Bose–Bose mixture on the Lieb lattice at filling 1/4 + 1/4

Each site of the infinite Lieb lattice (A sites at the corners of squares and B sites on their edges) holds any number of bosons a and b, with n = n_a + n_b. An A site (1/3 of all) has 4 neighbours, and a B site has 2 neighbours.
H = −Σ_⟨ij⟩ K_ij + Σ u_i, with K_ij = a_i†a_j + ½b_i†b_j + h.c. and u = 2n_a(n_a − 1) + 2n_b(n_b − 1) + n_a n_b.
Bound e, the lowest energy per site at mean density ⟨n_a⟩ = 1/4 and ⟨n_b⟩ = 1/4.

Bounds and percentage ranges are rounded outwards (lower ends down, upper ends up). Gaps and other percentages come from the printed numbers.

Anderson's bound writes H as a sum of overlapping cluster Hamiltonians h, each at least its lowest level. A chemical potential handles the density: replacing u by v = u + 2.36n_a + 0.95n_b shifts e by 0.8275. Each h conserves N = Σ n, so small N can be diagonalized (levels at or near the minimum are rounded down, to certified floors). For the tail of large N, h is bounded by a sum of one-site floors, since K_ij ≤ κ_i + κ_j with κ = n_a + ½n_b, and minimizing over the composition gives u ≥ (5/4)n² − 2n. Of the coefficients of n_a and n_b, the lower is used for n.
A bond, from A to B, has h = −K₁₂ + ¼v₁ + ½v₂. On |0, ab⟩, |b, a⟩, |a, b⟩, |ab, 0⟩ it is [2.155, −1/2, −1, 0; −1/2, 1.4175, 0, −1; −1, 0, 1.065, −1/2; 0, −1, −1/2, 1.0775]. For N = 0…4 the lowest levels, with their (N_a, N_b), are 0, −0.1577 (0, 1), −0.1574 (1, 1), 0.324 (1, 2), 1.068 (2, 2). For whole n the floor is 0.3125n² − 0.91n ≥ n − 2.9175 on A and 0.625n² − 1.025n ≥ n − 1.55 on B, so h ≥ N − 4.4675, which is at least 0.5325 from N = 5 on. So e ≥ −0.8275 + 4/3 × (−0.1577) ≥ −1.038.

For the star of bonds around an A site, let h be u + 1.92n_a + 0.69n_b at the centre, plus the mean of 2u + 3.84n_a + 1.38n_b − 4K over its 4 neighbours. For N = 0…6 the lowest levels, with their (N_a, N_b), are 0, −0.617 (1, 0), −0.942 (1, 1), −0.9435 (1, 2), −0.837 (2, 2), −0.5 (2, 3), 0.08 (3, 3), and none is below 0.783 from there to N = 10. For whole n the floor is 1.25n² − 4.08n ≥ 1.8n − 6.76 on the centre and 0.625n² − 1.155n ≥ 1.8n − 3.41 on each of 4 tips, so h ≥ 1.8N − 20.4, which is at least −0.6 from N = 11 on. The stars add up to H with u replaced by u + 1.92n_a + 0.69n_b, so e ≥ −0.6525 + 1/3 × (−0.9435) ≥ −0.967.

Trial states bound e from above. The best Gutzwiller product of one-site states that was found has probabilities P(0), P(1), … ≈ 0.453, 0.440, 0.100, 0.007, <0.001, … with |⟨a⟩| = 0.57 and |⟨b⟩| = 0.54 on A, and 0.622, 0.339, 0.038, 0.001, <0.001, … with |⟨a⟩| = 0.44 and |⟨b⟩| = 0.44 on B. From its unrounded amplitudes, on-site energy 0.127 and hopping −0.984 give e ≤ −0.857. Products of clusters of 2 and 1 sites, holding 1/4 of the bonds, give −0.862. Those of 3 sites, holding 1/2 of the bonds, give −0.868.

In the table, a cluster's bonds first have equal weights within a class, each with its share of its ends. Then each u, n_a, n_b and bond gets its own weight. The chemical potential is optimized for every entry. Sectors up to the listed N (lower for a row's smaller clusters) are certified one by one, on symmetric states, which hold the lowest level by Perron–Frobenius. Gaps from the reweighted bounds to −0.868 are relative to T = 0.985, the size of the hopping energy in the cluster product.
clusters | sites | N ≤ | states in the largest sector | e ≥ (equal) | e ≥ (reweighted) | gap | seconds
bonds | 2 | 18 | 100 | −1.038 | −1.038 | 17% | 0.6
pairs of adjacent bonds | 3, 3 | 8 | 117 | −1.005 | −1.001 | 14% | 0.6
stars | 5, 3 | 13 | 3836 | −0.991 | −0.967 | 10% | 3

Once averaged over the lattice's symmetries, a state has the same ⟨n⟩, ⟨u⟩ and ⟨K⟩ throughout each class, and reweighting exploits that. The optimum of the equally weighted stars has these uncertified averages:
part | averages | its best share of the class's u or K
α: 1 A site of degree 4 | ⟨n⟩ = 0.70, ⟨u⟩ = 0.107 | 0.99
β: 4 B sites of degree 1 | ⟨n⟩ = 0.33, ⟨u⟩ = 0.020 | 1.00
4 bonds α–β | ⟨K⟩ = 0.72 | 1.00
γ: 1 B site of degree 2 | ⟨n⟩ = 0.52, ⟨u⟩ = 0.053 | <0.01
δ: 2 A sites of degree 1 | ⟨n⟩ = 0.74, ⟨u⟩ = 0.108 | 0.01
2 bonds γ–δ | ⟨K⟩ = 0.92 | <0.01
After reweighting, and leaving out any cluster whose bonds get almost no weight, ⟨u⟩ = 0.154 on A sites, ⟨u⟩ = 0.034 on B sites and ⟨K⟩ = 0.78 on bonds. Leaving the weights of n, of u or of the bonds unoptimized gives −0.977, −0.977 or −0.976. With all weights free, also making equivalent sites agree on every P(n) up to n = 4 adds nothing visible. Thus −0.967 ≤ e ≤ −0.868, and the Gutzwiller bound is too high by 1.1% to 12% of T.

With the hopping scaled by s, using reweighted pairs of adjacent bonds:
s | e ≥ | Gutzwiller e ≤
1/4 | −0.224 | −0.166
1/2 | −0.478 | −0.381
3/4 | −0.738 | −0.614
5/4 | −1.264 | −1.105
3/2 | −1.528 | −1.357
2 | −2.057 | −1.868
As e is concave in s, the true hopping energy at s = 1 is at least (−2.057 + 0.868)/1 = −1.189 and at most (−0.868 + 0.224)/0.75 < −0.858.